Order of two Bloch levels at Γ in a monoclinic lattice with space group P2

A particle in the infinite continuum has H = −∇² + V, with

V = −0.3 C₁ + 0.3 C₂ + 0.3 C₃ − 0.4 C₄
C₁ = cos x
C₂ = cos y
C₃ = cos z
C₄ = sin y cos z

The coordinates are the phases bᵢ·r of the cell's reciprocal basis, so ∇² = ∂x² + 0.5∂x∂z + 1.25∂y² + 1.5∂z², with energies in units of ħ²b₁²/2m. Reciprocal vectors G = (h, j, l) have integer entries, and |G|² = h² + 0.5hl + 1.25j² + 1.5l².

At Bloch vector k = (0, 0, 0), sector A is even under (x, y, z) → (−x, y, −z). Sector B is odd under (−x, y, −z). Bound their lowest levels, E_A and E_B, and Δ = E_B − E_A.

Bounds are rounded outwards (lower ones down, upper ones up). Percentages and bounds on Δ come from the printed numbers.

Term by term V ≥ −(0.3×1 + 0.3×1 + 0.3×1 + 0.4×1) = −1.3, and subdividing the cell proves V ≥ v = −1.11.

Sector A has symmetrized waves of kinetic energy 0, 1, 1.25, …, of which eleven are needed.

function | kinetic energy t | mean square
f₁ = 1 | 0 | 1
f₂ = cos x | 1 | 1/2
f₃ = cos y | 1.25 | 1/2
f₄ = cos z | 1.5 | 1/2
f₅ = cos(x − z) | 2 | 1/2
f₆ = cos x cos y | 2.25 | 1/4
f₇ = sin y cos z | 2.75 | 1/4
f₈ = cos(x + z) | 3 | 1/2
f₉ = cos(x − z) sin y | 3.25 | 1/4
f₁₀ = cos 2x | 4 | 1/2
f₁₁ = cos(x + z) sin y | 4.25 | 1/4

C₁f₁ = f₂
C₂f₁ = f₃
C₃f₁ = f₄
C₄f₁ = f₇
Vf₁ = −0.3 f₂ + 0.3 f₃ + 0.3 f₄ − 0.4 f₇
C₁f₂ = (1/2) f₁ + (1/2) f₁₀
C₂f₂ = f₆
C₃f₂ = (1/2) f₅ + (1/2) f₈
C₄f₂ = (1/2) f₉ + (1/2) f₁₁
Vf₂ = −0.15 f₁ + 0.15 f₅ + 0.3 f₆ + 0.15 f₈ − 0.2 f₉ − 0.15 f₁₀ − 0.2 f₁₁

So f₁ has energy θ = 0, and squared couplings (after normalization) w₂ = 0.3²/2 = 0.045, w₃ = 0.3²/2 = 0.045, w₄ = 0.3²/2 = 0.045 and w₇ = 0.4²/4 = 0.04. Orthogonal to f₁ and f₂, H ≥ t + v ≥ 1.25 − 1.11 = 0.14. So E = −0.247 is a lower bound if the Schur complement of H − E on f₁ and f₂ is nonnegative. Each other function lowers that by at most the product of its couplings over t + v − E, which leaves [[a, b], [b, c]], with
a = 0.247 − 0.045/0.387 − 0.045/0.637 − 0.04/1.887 ≥ 0.0388
c = 0.6235 − 0.01125/1.137 − 0.0225/1.387 − 0.01125/2.137 − 0.01/2.387 − 0.01125/3.137 − 0.01/3.387 ≥ 0.5813
b = −0.15
As a > 0 and ac ≥ b², E_A ≥ −0.247. From above, f₁ + u f₂ has energy (−0.3 u + 0.5 u²)/(1 + 0.5 u²), and u = 0.29 gives E_A ≤ −0.043.

Sector B starts at t = 1, 1.5, 2, …, of which 13 are needed.

function | t | mean square
g₁ = sin x | 1 | 1/2
g₂ = sin(x − z) | 2 | 1/2
g₃ = sin x cos y | 2.25 | 1/4
g₄ = sin(x + z) | 3 | 1/2
g₅ = sin(x − z) sin y | 3.25 | 1/4
g₆ = sin(x − z) cos y | 3.25 | 1/4
g₇ = sin 2x | 4 | 1/2
g₈ = sin(x + z) sin y | 4.25 | 1/4
g₉ = sin(x + z) cos y | 4.25 | 1/4
g₁₀ = sin 2x cos y | 5.25 | 1/4
g₁₁ = sin x cos 2y | 6 | 1/4
g₁₂ = sin(x − z) sin 2y | 7 | 1/4
g₁₃ = sin(x + z) sin 2y | 8 | 1/4

C₁g₁ = (1/2) g₇
C₂g₁ = g₃
C₃g₁ = (1/2) g₂ + (1/2) g₄
C₄g₁ = (1/2) g₅ + (1/2) g₈
Vg₁ = 0.15 g₂ + 0.3 g₃ + 0.15 g₄ − 0.2 g₅ − 0.15 g₇ − 0.2 g₈
C₁g₃ = (1/2) g₁₀
C₂g₃ = (1/2) g₁ + (1/2) g₁₁
C₃g₃ = (1/2) g₆ + (1/2) g₉
C₄g₃ = (1/4) g₁₂ + (1/4) g₁₃
Vg₃ = 0.15 g₁ + 0.15 g₆ + 0.15 g₉ − 0.15 g₁₀ + 0.15 g₁₁ − 0.1 g₁₂ − 0.1 g₁₃

Here θ = 1, and w₂ = 0.15² = 0.0225, w₃ = 0.3²/2 = 0.045, w₄ = 0.15² = 0.0225, w₅ = 0.2²/2 = 0.02, w₇ = 0.15² = 0.0225 and w₈ = 0.2²/2 = 0.02. Keeping g₁ and g₃, with E = 0.389 below 1.5 − 1.11:
a = 0.611 − 0.0225/0.501 − 0.0225/1.501 − 0.02/1.751 − 0.0225/2.501 − 0.02/2.751 ≥ 0.5234
c = 0.9305 − 0.01125/1.751 − 0.01125/2.751 − 0.01125/3.751 − 0.01125/4.501 − 0.005/5.501 − 0.005/6.501 ≥ 0.9128
b = 0.15
As a > 0 and ac ≥ b², E_B ≥ 0.389. From above, g₁ + u g₃ has energy (1 + 0.3 u + 1.125 u²)/(1 + 0.5 u²), and u = −0.23 gives E_B ≤ 0.965.

So far 0.432 ≤ Δ ≤ 1.212, which already puts A lower. Now let P project on a sector's n functions of least kinetic energy, listed above or not. Ritz's upper bound ignores the rest. Schur's lower bound keeps the couplings to them, but lowers V to −1.11 among them. Aronszajn's lowers W = V + 1.11 ≥ 0 to WP(PWP)⁻¹PW, and also bounds the second level, which Temple's inequality needs.

sector | n | Ritz (upper) | Schur | Aronszajn | Temple | (upper − best lower)/splitting | time
A | 1 | 0.00 | −0.36 | −0.31 | no bound | 30% | 3 ms
A | 4 | −0.075 | −0.184 | −0.168 | −0.242 | 9.0% | 2 ms
A | 10 | −0.1208 | −0.1243 | −0.1240 | −0.1300 | 0.31% | 3 ms
A | 23 | −0.12278 | −0.12335 | −0.12333 | −0.12567 | 0.053% | 5 ms
A | 52 | −0.1232535 | −0.1232605 | −0.1232604 | −0.1233187 | 0.00067% | 10 ms
B | 1 | 1.00 | 0.38 | 0.38 | no bound | 60% | 3 ms
B | 3 | 0.98 | 0.79 | 0.81 | 0.15 | 16% | 4 ms
B | 7 | 0.944 | 0.881 | 0.887 | 0.739 | 5.5% | 4 ms
B | 16 | 0.90917 | 0.90817 | 0.90821 | 0.89953 | 0.093% | 5 ms
B | 37 | 0.908406 | 0.908348 | 0.908348 | 0.907531 | 0.0056% | 8 ms
B | 82 | 0.90835556 | 0.90835516 | 0.90835516 | 0.90834507 | 3.9×10⁻⁵% | 17 ms

Hence 1.03160866 ≤ Δ ≤ 1.03161596, and A is lower. Among all the levels at this k (uncertified), E_A is band 1 and E_B is band 2.

First-order perturbation theory gives Δ = 1. Second order gives 0 − 0.045/1 − 0.045/1.25 − 0.045/1.5 − 0.04/2.75 ≈ −0.12555 for A, which is provably too low, by about 0.22% of |Δ|. For B it gives 1 − 0.0225/1 − 0.045/1.25 − 0.0225/2 − 0.02/2.25 − 0.0225/3 − 0.02/3.25 ≈ 0.90771, which is provably too low, by about 0.063% of |Δ|.

Against E_B ≈ 0.9084, at n = 7 the Ritz value, 0.9431, is 0.0347 too high and the Schur bound, 0.8818, is 0.0266 too low. The omitted part of the state has mean kinetic energy 3.5 and mean potential −0.1 (uncertified), where the bound assumes −1.11. Giving every omitted function the least of their kinetic energies, 3, makes the Schur bound 0.8544, which multiplies its error by 2.0. Using the floor −1.3 instead makes the Schur bound 0.8714, which multiplies its error by 1.4.